Gap of a frustration-free condensate with 3 modes

N bosons with annihilators a, b, c have the Hamiltonian H/N, where H = B₁†B₁ + 2B₂†B₂ + B₃†B₃ + B₄†B₄ + 2B₅†B₅ + B₆†B₆ and
B₁ = 2a² − ac
B₂ = 2a² − bc
B₃ = ab − b²
B₄ = 2ab − bc
B₅ = ac − 2b²
B₆ = ac − bc
Bound the least nonzero level Δ as N → ∞.

All bounds are rounded outwards (lower ones down, upper ones up). The percentage width comes from the printed bounds.

H is a sum of positive terms hᵢⱼ, one for each pair of particles. On monomials in the creation operators it acts by differentiation, and is an integer matrix. Two particles: H = [[24,0,−2,0,−4], [0,5,0,−2,−2], [−4,0,4,−8,−1], [0,−1,−4,18,0], [−8,−2,−1,0,4]] on a²,ab,ac,b²,bc; and H = 0 on any other pair. So a pair term has norm at most 25.844.

Upper bounds. A condensate φ on which every B vanishes has zero energy. Move one boson to an eigenvector of the weighted sum of ∇B∇Bᵀ/|φ|². That state is an eigenstate of H/N up to an error of order 1/√N, so each nonzero eigenvalue x is at least Δ. For example, by amplitudes a:b:c,
0:0:1 has [[4,−1,0], [−1,4,0], [0,0,0]], x(x − 3)(x − 5) = 0, so Δ ≤ 3.
1:1:2 has [[53,−37,−8], [−37,45,−4], [−8,−4,6]]/6, x(3x² − 52x + 127) = 0, so Δ ≤ (26 − √295)/3 ≤ 2.942.

Lower bounds. H² sums products of pair terms that coincide (≥ 0), share one particle (T) or are disjoint (R ≥ 0). If T + tR ≥ κH for n particles and some fixed t, averaging over the n-subsets of N particles gives T + tR(n − 3)/(N − 3) ≥ κH(N − 2)/(n − 2). For large N the left side is at most H², so Δ ≥ κ/(n − 2). For n = 3, κ is the least generalized eigenvalue away from the zero mode. On the class of connected states on which H acts:
a³,a²b,a²c,ab²,abc,ac²,b³,b²c,bc²: H = [[72,0,−4,0,−4,0,0,0,0], [0,34,0,−2,−4,0,0,−8,0], [−12,0,32,−8,−1,−4,0,0,−8], [0,−2,−8,28,0,0,−6,−4,0], [−24,−8,−2,0,13,0,−24,−4,−4], [0,0,−4,0,0,8,0,−8,−2], [0,0,0,−2,−4,0,54,0,0], [0,−8,0,−4,−2,−8,0,26,0], [0,0,−8,0,−2,−2,0,0,8]], T = [[3480,16,−304,16,−226,16,96,16,48], [48,578,4,−62,−102,64,60,−236,16], [−912,4,488,−304,3,−40,72,52,−88], [48,−62,−304,460,32,64,−354,−164,64], [−1356,−204,6,64,270,28,−1080,−62,−32], [48,64,−40,64,14,34,0,−96,−16], [96,20,24,−118,−180,0,1950,12,16], [48,−236,52,−164,−31,−96,36,364,12], [144,16,−88,64,−16,−16,48,12,34]], κ = −2.679
That proves nothing.

Lower bounds on Δ as n grows. Knabe's version uses only the n-particle gap ε and the pair term's norm, and the other columns are κ/(n − 2):
n | largest matrix | gap ε of H ≥ | Knabe (ε − 25.844)/(n − 2) | t = 0 | t = 1 | t = 100 | seconds
3 | 9 | 7.155 | none | fails (≈ −2.7) | fails (≈ −2.7) | fails (≈ −2.7) | 0.02
4 | 14 | 11.17 | none | fails (≈ −2.0) | fails (≈ −1.7) | 0.342 | 0.02
5 | 20 | 13.43 | none | fails (≈ −1.6) | fails (≈ −1.1) | 0.714 | 0.03
7 | 35 | 15.96 | none | fails (≈ −1.1) | fails (≈ −0.51) | 1.27 | 0.03
10 | 65 | 19.51 | none | fails (≈ −0.73) | 0.0141 | 1.90 | 0.04
15 | 135 | 27.1 | 0.0966 | fails (≈ −0.41) | 0.551 | 2.52 | 0.09
25 | 350 | 49.71 | 1.03 | fails (≈ −0.14) | 1.28 | 2.887 | 0.7

So 2.887 ≤ Δ ≤ 2.942, a width of 1.9% of the upper bound. A worst state (uncertified) at n = 25, t = 100 has mean composition 12:13:75%, against 17:17:67% (100% in all before rounding) for the best condensate above.